Moment hierarchy for the spin-1/2 Heisenberg model on the diamond-decorated square lattice, J = (1, 1)

Spins 1/2 sit on the infinite square lattice with every bond replaced by a bonded pair of sites, each joined to both its ends. Its 2D cell has five sites (A, B1 to B4), and B1(0,−1) is B1 shifted by (0,−1) cells. Each cell's ten bonds form two symmetry classes:
class 1, J₁ = 1: A–B1, A–B1(0,−1), A–B2, A–B2(0,−1), A–B3, A–B3(1,0), A–B4, A–B4(1,0) (making a connected net)
class 2, J₂ = 1: B1–B2, B3–B4 (making dimers)
H = Σ J Sᵢ·Sⱼ counts each bond once, with ħ = 1. Bound the ground-state energy per site, e.

Bounds and proved ranges are rounded outwards (lower ends down, upper ends up), and a tiny safety margin can shift even round values. Gaps and percentages come from the printed numbers.

Let c₁, c₂ be the means of ⟨S·S⟩ over each class. Then e = 1.6 c₁ + 0.4 c₂. Adding angular momenta shows 8c₁ ≥ −5/2 on an eight-arm star and 2c₁ + c₂ ≥ −3/4 on a triangle (A, B1, B2). Multiplying by 0.1 and 0.4 and summing gives e ≥ −0.5500.

Any state bounds e from above. These repeat a unit along the given cell vectors, perhaps with commuting or disjoint gates on top, so that interval arithmetic can evaluate them on the infinite lattice.
optimized unit | repeated by | e ≤
five unentangled spins | (1,0) (0,1) | −0.3 + 10⁻⁶
five spins with 10 commuting gates exp(−iθSᶻSᶻ), one a bond, in local axes | (1,0) (0,1) | −0.3878
one 15-site cluster | (1,0) (0,3) | −0.3921
one 15-site cluster joined by three 4-site gates | (1,0) (0,3) | −0.3921

The matrix ⟨P†Q⟩ over any list of operators is positive semidefinite in every state. A ground state averaged over symmetries keeps its energy, so entries can be equated under translations and 16 point operations, and many vanish or coincide by spin symmetries and time reversal. Optimizing over the remaining entries, or moments, is a semidefinite program, whose dual certificate is verified in interval arithmetic. Lists are centred on A and B1, with 1 included, and reach is the sum of an operator's sites' distances from the centre, in bonds. For example, with A, B1, B2 as sites 0 to 2, the matrix's real part, summed over components, includes
P \ Q | S₀ | S₁ | S₂ | iS₀×S₁ | iS₀×S₂
S₀ | 3/4 | c₁ | c₁ | −c₁ | −c₁
S₁ | c₁ | 3/4 | c₂ | c₁ | 0
S₂ | c₁ | c₂ | 3/4 | 0 | c₁
iS₀×S₁ | −c₁ | c₁ | 0 | 3/8 − (1/2)c₁ | (1/2)c₂
iS₀×S₂ | −c₁ | 0 | c₁ | (1/2)c₂ | 3/8 − (1/2)c₁

rung | operators added (how many at each centre) | moments | e ≥ | relative gap to −0.3921 | uncertified c₁, c₂ | seconds
1 | Sᵢ to reach 1 (9+4) | 7 | −0.9001 | 130% | −0.75, 0.75 | <0.1
2 | Sᵢ to reach 5 (85+64) | 83 | −0.9001 | 130% | −0.75, 0.75 | 0.2
3 | Sᵢ·Sⱼ on bonds to reach 8 (80+87) | 220 | −0.5501 | 40% | −0.31, −0.12 | 0.4
4 | Sᵢ×Sⱼ on bonds to reach 6 (56+35) | 373 | −0.4687 | 20% | −0.23, −0.23 | 0.8
5 | rank-2 SᵢSⱼ on bonds to reach 6 (56+35) | 373 | −0.4669 | 19% | −0.26, −0.14 | 1
6 | products of spins two steps apart to reach 3 (84+75) | 808 | −0.4371 | 11% | −0.23, −0.19 | 2
7 | three-spin products to reach 3 (144+64) | 1275 | −0.4077 | 4.0% | −0.20, −0.23 | 5
8 | Sᵢ×Sⱼ on bonds to reach 12 (180+191); rank-2 SᵢSⱼ on bonds to reach 8 (80+87); products of spins two steps apart to reach 4 (228+165); three-spin products to reach 5 (160+232) | 4487 | −0.4066 | 3.7% | −0.20, −0.23 | 73
Rank 2 is the symmetric traceless part of the tensor product, and pairs two steps apart get all three products. Three-spin products live on connected triples, as Sᵢ(Sⱼ·Sₖ) and Sᵢ·(Sⱼ×Sₖ). The levels of a bond require −c₂ ≥ −0.25, but rungs 1 and 2 have −0.75 and −0.75. Rung 3 has 0.12.

Starting from rung 7's −0.4077, each group of operators is either dropped or extended by one shell, and the extensions' gains were used to choose rung 8:
operators | e ≥ if dropped | next reach (how many) | moments | e ≥ if extended
Sᵢ | −0.4140 | 6 (97+112) | 1539 | −0.4077
Sᵢ·Sⱼ on bonds | −0.4077 | 9 (120+115) | 1401 | −0.4077
Sᵢ×Sⱼ on bonds | −0.4136 | 7 (80+71) | 1487 | −0.4076
rank-2 SᵢSⱼ on bonds | −0.4077 | 7 (80+71) | 1487 | −0.4077
products of spins two steps apart | −0.4122 | 4 (228+165) | 1977 | −0.4069
three-spin products | −0.4371 | 4 (160+112) | 1495 | −0.4073
Dropping three-spin products costs most, 0.0294 or 188% of that rung's gap. Of the extensions that were run, that of products of spins two steps apart gains most, 0.0008 or 5.1% of that rung's gap. Adding Sᵢ·Sⱼ on bonds gained 0.35 at first, but none of that is lost by dropping them now.

Rung 8 raises the −0.5500 worked out above to −0.4066, with a separate certificate that isn't printed. So −0.4066 ≤ e ≤ −0.3921, which is 0.0921 to 0.1066 below the unentangled state's −0.3. Diagonalizing 20 sites with periods (2,0) (0,2) gives an uncertified −0.4000. Minimizing and maximizing a mean under rung 7 and e ≤ −0.3921 bounds it too.
symmetry-averaged mean | rung 8, uncertified | best trial state | proved range
c₁ | −0.198 | −0.141 | −0.309 to −0.115
c₂ | −0.226 | −0.417 | ≥ −0.520
S·S on A–A(1,0) (2 steps) | 0.136 | not run | −0.085 to 0.241
S·S on A–B1(1,0) (3 steps) | −0.083 | not run | −0.230 to 0.119
S·S on A–B1(0,1) (3 steps) | −0.083 | not run | −0.247 to 0.142
S·S on A–A(1,1) (4 steps) | 0.129 | not run | ≥ −0.333
S·S on A–A(2,0) (4 steps) | 0.118 | not run | not run

At other values of J₂, rung 7 and a state with commuting gates, its repeating unit and angles chosen afresh for each row, give these bounds, beside the rung's uncertified means:
J₂ | e ≥ | e ≤ | relative gap | c₁ | c₂ | S·S on A–A(1,0)
0.25 | −0.4688 | −0.4628 | 1.3% | −0.31 | 0.25 | 0.19
0.5 | −0.4438 | −0.4378 | 1.4% | −0.31 | 0.25 | 0.19
0.75 | −0.4189 | −0.4128 | 1.5% | −0.31 | 0.25 | 0.19
1.25 | −0.4501 | −0.4041 | 11% | −0.12 | −0.50 | 0.06
1.5 | −0.5001 | −0.4529 | 10% | −0.12 | −0.50 | 0.06
2 | −0.6001 | −0.5999 | 0.033% | −0.11 | −0.54 | 0.05